The saturation field of the spin-1 Heisenberg chain with single-ion anisotropy

Each site n ∈ ℤ has a spin Sₙ of length 1 (ħ = 1), and

H = H₀ − h Sᶻ_total, with H₀ = Σₙ [Sₙ·Sₙ₊₁ + 0.5 (Sᶻₙ)²].

Bracket h_sat, the least h at which the polarized state is a ground state.

Upper bounds are rounded up, after adding a tiny safety margin.

The polarized state has ⟨H₀⟩ = 1 + 0.5 × 1 = 1.5 per site. A magnon (one spin lowered by a step) of momentum k costs h + T(k), with T(k) = −2.5 + 2 cos k.

With u = cos k, h + T = h + 2u − 2.5. This is h − 0.5 at k = 0 and h − 4.5 at k = π. Over all k, the largest root in h occurs at k = π. Below it a magnon lowers the energy, so h_sat ≥ h₁ = 4.5, where h + T = 2(u + 1).

For each spin let ν = s − Sᶻ and β = S⁺/√(2s). Then, summing the quadratic form over sites, H = const + β†(h + T)β + V, with

V = Σₙ [νₙνₙ₊₁ + (h − 1.5) νₙ(νₙ − 1)/2].

At h = 4.5, with |A|² = A†A, β†(h + T)β = Σₙ [(1/2) |S⁺ₙ + S⁺ₙ₊₁|²]. Every part is nonnegative at h₁, so h_sat = h₁ exactly.

For comparison, H is the sum of the translates of

K = S₁·S₂ + (1/4) [(Sᶻ₁)² + (Sᶻ₂)²] − h[(1/2) (Sᶻ₁ + Sᶻ₂)],

whose polarized state lies below all its states with 1, 2, 3 and 4 magnons beyond h ≈ 4.50000, 3.186, 1.500 and 0.000, so h_sat ≤ 4.50001.

With coupling g on (Sᶻₙ)², the cluster S₁…S₄ confirms each h₁ as h_sat to 0.00001:

g | h₁ | reached at
−0.5 | 3.5 | k = π
0.25 | 4.25 | k = π
0.75 | 4.75 | k = π
1 | 5 | k = π
1.5 | 5.5 | k = π
2 | 6 | k = π